The zero-point energy of springs on a graph of six sites and nine bonds

Each site has a position x and a momentum p = −i∂/∂x. Enclose the lowest eigenvalue E₀ of
  (a) 2H = Σ pᵢ² + 4x₁² + 3x₂² + 3x₃² + 3x₄² + 4x₅² + x₆² + 2(x₁ − x₂)² + 2(x₁ − x₃)² + 4(x₁ − x₄)² + 4(x₂ − x₄)² + (x₂ − x₅)² + 4(x₃ − x₄)² + (x₃ − x₅)² + 2(x₄ − x₆)² + (x₅ − x₆)²
  (b) 2H = Σ pᵢ² + 3x₁² + x₂² + x₃² + 3x₄² + 3x₅² + 2x₆² + (x₁ − x₂)² + (x₁ − x₃)² + 3(x₁ − x₄)² + 3(x₂ − x₄)² + 4(x₂ − x₅)² + 3(x₃ − x₄)² + 4(x₃ − x₅)² + 3(x₄ − x₆)² + 4(x₅ − x₆)²

Bounds are rounded outwards (lower ones down, upper ones up), and the rounded matrix W has its diagonal lowered where the proof needs it. Percentages come from the rounded numbers as printed.

(a) The potential is xᵀKx/2, with K = [[12, −2, −2, −4, 0, 0], [−2, 10, 0, −4, −1, 0], [−2, 0, 10, −4, −1, 0], [−4, −4, −4, 17, 0, −2], [0, −1, −1, 0, 7, −1], [0, 0, 0, −2, −1, 4]]. Dropping the springs gives E₀ ≥ 5/2 + 3√3/2 ≥ 5.0980, and a product of Gaussians gives E₀ ≤ ½Σ√Kᵢᵢ = 1 + √3 + √7/2 + √10 + √17/2 ≤ 9.2788. The exact answer is ½ tr √K, so let W be a rounded, symmetric √K. With A = ∇ + Wx and R = K − W², 2H = A†·A + ΣWᵢᵢ + xᵀRx. If R is diagonally dominant then R ⪰ 0, and ½ tr W is a lower bound. The energy of the state exp(−xᵀWx/2) exceeds that by ¼ tr(RW⁻¹), which is at most (tr R)/(4w) if W ⪰ w > 0.

Keeping only the diagonal and the bonds, take W = [[3.2, −0.4, −0.4, −0.6, 0, 0], [−0.4, 2.8, 0, −0.6, −0.2, 0], [−0.4, 0, 2.8, −0.6, −0.2, 0], [−0.6, −0.6, −0.6, 3.7, 0, −0.4], [0, −0.2, −0.2, 0, 2.4, −0.2], [0, 0, 0, −0.4, −0.2, 1.6]].
Then R = [[1.08, 0.04, 0.04, −0.34, −0.16, −0.24], [0.04, 1.6, −0.56, −0.34, 0.04, −0.28], [0.04, −0.56, 1.6, −0.34, 0.04, −0.28], [−0.34, −0.34, −0.34, 2.07, −0.32, 0.12], [−0.16, 0.04, 0.04, −0.32, 1.12, −0.2], [−0.24, −0.28, −0.28, 0.12, −0.2, 1.24]], whose diagonal dominates by 0.26, 0.34, 0.34, 0.61, 0.36, 0.12. So E₀ ≥ 8.25. Gershgorin's discs give w = 1, and E₀ ≤ 8.25 + 8.71/(4·1) = 10.4275, which does not improve on the earlier upper bound.

Take W = [[3.34, −0.38, −0.38, −0.62, −0.04, −0.06], [−0.38, 3.04, −0.1, −0.62, −0.18, −0.06], [−0.38, −0.1, 3.04, −0.62, −0.18, −0.06], [−0.62, −0.62, −0.62, 3.94, −0.06, −0.36], [−0.04, −0.18, −0.18, −0.06, 2.56, −0.22], [−0.06, −0.06, −0.06, −0.36, −0.22, 1.9]].
Then R = [[0.166, −0.0088, −0.0088, 0.0184, 0.0488, 0.0368], [−0.0088, 0.1836, 0.0432, −0.0024, −0.0756, 0.0048], [−0.0088, 0.0432, 0.1836, −0.0024, −0.0756, 0.0048], [0.0184, −0.0024, −0.0024, 0.19, 0.0628, −0.0224], [0.0488, −0.0756, −0.0756, 0.0628, 0.328, −0.0644], [0.0368, 0.0048, 0.0048, −0.0224, −0.0644, 0.2012]], whose diagonal dominates by 0.0444, 0.0488, 0.0488, 0.0816, 0.0008, 0.068. So E₀ ≥ 8.91. Gershgorin's discs give w = 1.14, and E₀ ≤ 8.91 + 1.2524/(4·1.14) ≤ 9.1847.

Hence 8.91 ≤ E₀ ≤ 9.1847, a gap of 6.7% of the upper bound on what the springs add (9.1847 − 5.098 = 4.0867). Numerically (uncertified) E₀ ≈ 9.0270, so the upper bound has 57% of the slack.

(b) Now K = [[8, −1, −1, −3, 0, 0], [−1, 9, 0, −3, −4, 0], [−1, 0, 9, −3, −4, 0], [−3, −3, −3, 15, 0, −3], [0, −4, −4, 0, 15, −4], [0, 0, 0, −3, −4, 9]]. Without springs, E₀ ≥ 1 + √2/2 + 3√3/2 ≥ 4.3051, and a product of Gaussians gives E₀ ≤ ½Σ√Kᵢᵢ = 9/2 + √2 + √15 ≤ 9.7872.

Keeping only the diagonal and the bonds, take W = [[2.5, −0.2, −0.2, −0.5, 0, 0], [−0.2, 2.4, 0, −0.5, −0.6, 0], [−0.2, 0, 2.4, −0.5, −0.6, 0], [−0.5, −0.5, −0.5, 3.5, 0, −0.5], [0, −0.6, −0.6, 0, 3.3, −0.6], [0, 0, 0, −0.5, −0.6, 2.5]].
Then R = [[1.42, −0.27, −0.27, −0.2, −0.24, −0.25], [−0.27, 2.59, −0.65, −0.15, −0.58, −0.61], [−0.27, −0.65, 2.59, −0.15, −0.58, −0.61], [−0.2, −0.15, −0.15, 1.75, −0.9, 0], [−0.24, −0.58, −0.58, −0.9, 3.03, −0.52], [−0.25, −0.61, −0.61, 0, −0.52, 2.14]], whose diagonal dominates by 0.19, 0.33, 0.33, 0.35, 0.21, 0.15. So E₀ ≥ 8.3. Gershgorin's discs give w = 1.1, and E₀ ≤ 8.3 + 13.52/(4·1.1) = 1251/110 ≤ 11.3728, which does not improve on the earlier upper bound.

Take W = [[2.65, −0.25, −0.25, −0.5, −0.05, −0.05], [−0.25, 2.75, −0.15, −0.5, −0.65, −0.1], [−0.25, −0.15, 2.75, −0.5, −0.65, −0.1], [−0.5, −0.5, −0.5, 3.65, −0.15, −0.5], [−0.05, −0.65, −0.65, −0.15, 3.6, −0.65], [−0.05, −0.1, −0.1, −0.5, −0.65, 2.8]].
Then R = [[0.5975, 0.025, 0.025, −0.1325, −0.12, −0.06], [0.025, 0.67, 0.08, −0.1475, −0.1225, −0.145], [0.025, 0.08, 0.67, −0.1475, −0.1225, −0.145], [−0.1325, −0.1475, −0.1475, 0.655, 0.0875, 0.0025], [−0.12, −0.1225, −0.1225, 0.0875, 0.7475, −0.0475], [−0.06, −0.145, −0.145, 0.0025, −0.0475, 0.465]], whose diagonal dominates by 0.235, 0.15, 0.15, 0.1375, 0.2475, 0.065. So E₀ ≥ 9.1. Gershgorin's discs give w = 1.1, and E₀ ≤ 9.1 + 3.805/(4·1.1) = 8769/880 ≤ 9.9648, which does not improve on the earlier upper bound.

Hence 9.1 ≤ E₀ ≤ 9.7872, a gap of 13% of the upper bound on what the springs add (9.7872 − 4.3051 = 5.4821). Numerically E₀ ≈ 9.4167, so the upper bound has 54% of the slack.